One electron on the bare nuclei of C₃H₅P (SMILES C=C=CP)

The 9 nuclei of C₃H₅P are fixed by this idealized Z-matrix, in bohr and degrees:
C1
C2 C1 2.45
C3 C2 2.45 C1 180
P4 C3 3.5 C2 118
H5 C1 2.05 C2 121 P4 −60
H6 C1 2.05 C2 121 H5 180
H7 C3 2.05 C2 120 P4 180
H8 P4 2.7 C3 99 C2 −35
H9 P4 2.65 C3 98 C2 −135
One nonrelativistic electron in ℝ³ has H = −½Δ − Σ Zᵢ/rᵢ in atomic units. We enclose the deepest levels of this ion, C₃H₅P³⁷⁺.

Bounds are rounded outwards (lower ones down, upper ones up). Percentages come from the printed numbers.

Near a nucleus Z, the other 8 attract by Φ + U₁ + U₂ + …, where the multipole Uₗ has the angular mean square (Mₗrˡ)²/(2l+1), so M₁ is the field. Its 1s level should be near e = −Z²/2 − Φ. Distances are shown rounded, but all sums use them unrounded.
P4: Φ = 6/7.24 + 6/5.13 + 6/3.5 + 1/8.06 + 1/8.71 + 1/4.90 + 1/2.7 + 1/2.65 ≈ 4.904, so e ≈ −117.404. The fields, 0.49 from C3, 0.23 from C2, 0.14 from H9, 0.14 from H8 and 4 more, combine to M₁ = 0.846; M₂ = 0.148 and M₃ = 0.062.

Cutting space into disjoint balls and their exterior, with Neumann conditions, lowers every level. For a nucleus alone in a ball of radius d, the slopes of hydrogen's regular s and p solutions at Zd give floors, in units of Z²: P (d = 1) has its first two levels above −0.501×225 and −0.126×225; C (d = 0.7) has no level under −0.522×36; H (d = 0.6) has no level under −2.557. In P4's ball the others attract by at most Σ Z/(distance − 1) ≈ 6/6.24 + 6/4.13 + 6/2.5 + 1/7.06 + 1/7.71 + 1/3.90 + 1/1.7 + 1/1.65, which rounds up to 6.6. The exterior's potential is harmonic, so it is lowest on some ball's surface. For each ball, here are that attraction, the floors under its first two levels, and the floor under the potential on its surface.
ball | others | first | second | surface
C1 | 9.2 | −28.0 | – | −17.8
C2 | 11.6 | −30.4 | – | −20.2
C3 | 11.9 | −30.7 | – | −20.5
P4 | 6.6 | −119.4 | −35.0 | −21.6
H8 (the worst H) | 11.6 | −14.2 | – | −13.3
So at most one level lies under ρ = −35, set by P4's second level, and the ground energy is at least −119.4, against −722 for the united atom. The balls tried give no ρ a full hartree above the 1s levels of C, so those aren't enclosed.

With that count, Temple's lower bound lies about σ²/(−35 − e) under the energy of a trial function with variance σ². A plain 1s has σ² ≈ M₁²/Z² + 9M₂²/2Z⁴ + 45M₃²/Z⁶. The factor 1 + Σ Uₗ(1/(lZ²) + r/((l+1)Z)), over l ≤ L, cancels those multipoles and gains about 9M₁²/4Z⁴ + 15M₂²/2Z⁶ + 525M₃²/8Z⁸.
P4: σ² ≈ 0.846²/225 + 0.148²/11250 + 0.062²/253125 ≈ 0.0032, and with every remainder bounded it is at most 0.0032, costing 0.0032/82.4 = 3.9×10⁻⁵. Polarizing gains 3.2×10⁻⁵ + 1.4×10⁻⁸ + 9.8×10⁻¹¹, and leaves σ² ≤ 2.2×10⁻⁶, 2.4×10⁻⁸, 7.4×10⁻⁹ for L = 1, 2, 3.

Temple's and Ritz's bounds take 90 ms of interval arithmetic. The table has the level's enclosure without polarization, its widths before rounding as L grows, and the best enclosure.
level | near | L=0 | widths at L=1, 2, 3 | best | width/Φ
1 | P4 | [−117.403908, −117.403868] | 3×10⁻⁸, 3×10⁻¹⁰, 9×10⁻¹¹ | [−117.403900434, −117.403900433] | 2×10⁻⁸%

To more digits P4's e is in [−117.4038687, −117.4038686], so level 1 lies between 3.17×10⁻⁵ and 3.19×10⁻⁵ below it. The balls' −119.4 was 1.7% too low.